Three lower bounds compared for a quartic potential in five dimensions

(a) A particle in five dimensions has H = −∇² + V with V = r⁴/20 (ħ²/2m = 1). E₀ is its lowest energy with angular momentum ℓ = 1. Bound E₀ by a solvable potential, by a factorization and by Temple's inequality.
(b) As in (a), with ℓ = 2.

Bounds are rounded outwards (lower ones down, upper ones up), and energy variances are rounded up. Gaps, percentages and ratios of misses come from the rounded numbers as printed.

(a) Writing ψ = rYf(r), with Y a spherical harmonic, makes f a radial function in 7 dimensions, with ∇²f = f″ + 6f′/r and weight r⁶.

The harmonic potential V₀ = 4r²/9 has levels eₙ = (2/3)(4n + 7). Since
  V − V₀ + 80/81 = r⁴/20 − 4r²/9 + 80/81 = (1/20)(r² − 40/9)² ≥ 0
min–max gives E₀ ≥ 14/3 − 80/81 = 298/81.

For real W(r), integrating ‖f′ + Wf‖² by parts gives H = A†A + U, with A = d/dr + W and U = V + div W − W², where div W = W′ + 6W/r (it is enough to treat f that vanish near r = 0). As A†A ≥ 0, E₀ ≥ inf U, and a number lies under U if the difference can be written with no negative term. With W = br² + a, U = (1/20 − b²)r⁴ − 2abr² + 8br − a² + 6a/r, and inf U is largest near a = 0.555 and b = 0.220. For W = 11r²/50 + 14/25,
  div W = 44r/25 + 84/(25r) and W² = 121r⁴/2500 + 154r²/625 + 196/625
  U = r⁴/625 − 154r²/625 + 44r/25 − 196/625 + 84/(25r)
  r(U − 98/25) = r⁵/625 − 154r³/625 + 44r²/25 − 2646r/625 + 84/25 = (r − 2)²[(1/625)r(r − 6)² + (16/625)(r − 89/16)² + 237/10000] + (49/5000)(r − 22/7)² ≥ 0
so E₀ ≥ 98/25 = 3.92.

Let E₁ be the next level in this sector. The harmonic potential V₀ = 9r²/16 has levels eₙ = (3/4)(4n + 7). Since
  V − V₀ + 13/8 = r⁴/20 − 9r²/16 + 13/8 = (1/20)(r² − 45/8)² + 11/256 ≥ 0
min–max gives E₁ ≥ 33/4 − 13/8 = 53/8. If E₁ ≥ ρ, then (H − E₀)(H − ρ) ≥ 0, so a state of mean energy η < ρ and variance σ² gives Temple's bounds η − σ²/(ρ − η) ≤ E₀ ≤ η.

For f = φ = e^(−3r²/8), (H − 21/4)f = (r⁴/20 − 9r²/16)φ. Averaging over the normalized φ², ⟨rⁿ⁺²⟩/⟨rⁿ⟩ = 2(n + 7)/3, so ⟨r²⟩ = 14/3, ⟨r⁴⟩ = 28, ⟨r⁶⟩ = 616/3 and ⟨r⁸⟩ = 16016/9. Then
  (f, (H − 21/4)f) = ⟨r⁴/20 − 9r²/16⟩ = 7/5 − 21/8 = −49/40
  ‖(H − 21/4)f‖² = ⟨r⁸/400 − 9r⁶/160 + 81r⁴/256⟩ = 1001/225 − 231/20 + 567/64 = 25319/14400
so η = 21/4 − 49/40 = 161/40 and σ² = 25319/14400 − (49/40)² = 371/1440. Thus E₀ ≥ 161/40 − (371/1440)/(53/8 − 161/40) = 73493/18720 > 3.925.

So 3.925 ≤ E₀ ≤ 4.025, a gap of 2.5% of the height above the bottom of the well. Numerically (uncertified) E₀ ≈ 3.9944. On the same scale the lower bounds 3.679, 3.920 and 3.925 miss it by 7.9%, 1.9% and 1.7%, and the upper by 0.77%.

(b) Writing ψ = r²Yf(r), with Y a spherical harmonic, makes f a radial function in 9 dimensions, with ∇²f = f″ + 8f′/r and weight r⁸.

The harmonic potential V₀ = 9r²/16 has levels eₙ = (3/4)(4n + 9). Since
  V − V₀ + 19/12 = r⁴/20 − 9r²/16 + 19/12 = (1/20)(r² − 45/8)² + 1/768 ≥ 0
min–max gives E₀ ≥ 27/4 − 19/12 = 31/6.

For real W(r), integrating ‖f′ + Wf‖² by parts gives H = A†A + U, with A = d/dr + W and U = V + div W − W², where div W = W′ + 8W/r (it is enough to treat f that vanish near r = 0). With W = br² + a, U = (1/20 − b²)r⁴ − 2abr² + 10br − a² + 8a/r, and inf U is largest near a = 0.634 and b = 0.220. For W = 11r²/50 + 31/50,
  div W = 11r/5 + 124/(25r) and W² = 121r⁴/2500 + 341r²/1250 + 961/2500
  U = r⁴/625 − 341r²/1250 + 11r/5 − 961/2500 + 124/(25r)
  r(U − 65/12) = r⁵/625 − 341r³/1250 + 11r²/5 − 10877r/1875 + 124/25 = (r − 2)²[(r − 6)²(r/625 + 6037/238750) + (3/9550)(r − 371/30)²] + (121/600)(r − 26/11)² ≥ 0
so E₀ ≥ 65/12 > 5.416.

The harmonic potential V₀ = 16r²/25 has levels eₙ = (4/5)(4n + 9). Since
  V − V₀ + 41/20 = r⁴/20 − 16r²/25 + 41/20 = (1/20)(r² − 32/5)² + 1/500 ≥ 0
min–max gives E₁ ≥ 52/5 − 41/20 = 167/20 > 25/3.

For f = φ = e^(−5r²/12), (H − 15/2)f = (r⁴/20 − 25r²/36)φ. Averaging over the normalized φ², ⟨rⁿ⁺²⟩/⟨rⁿ⟩ = 3(n + 9)/5, so ⟨r²⟩ = 27/5, ⟨r⁴⟩ = 891/25, ⟨r⁶⟩ = 34749/125 and ⟨r⁸⟩ = 312741/125. Then
  (f, (H − 15/2)f) = ⟨r⁴/20 − 25r²/36⟩ = 891/500 − 15/4 = −246/125
  ‖(H − 15/2)f‖² = ⟨r⁸/400 − 5r⁶/72 + 625r⁴/1296⟩ = 312741/50000 − 3861/200 + 275/16 = 103433/25000
so η = 15/2 − 246/125 = 1383/250 and σ² = 103433/25000 − (246/125)² < 0.265. Thus E₀ ≥ 1383/250 − 0.265/(25/3 − 1383/250) > 5.437.

So 5.437 ≤ E₀ ≤ 5.532, a gap of 1.7% of the height above the bottom of the well. Numerically (uncertified) E₀ ≈ 5.4978. On the same scale the lower bounds 5.166, 5.416 and 5.437 miss it by 6.0%, 1.5% and 1.1%, and the upper by 0.62%. Here Temple's inequality comes 0.0818/0.0608 ≈ 1.3 times closer than the factorization.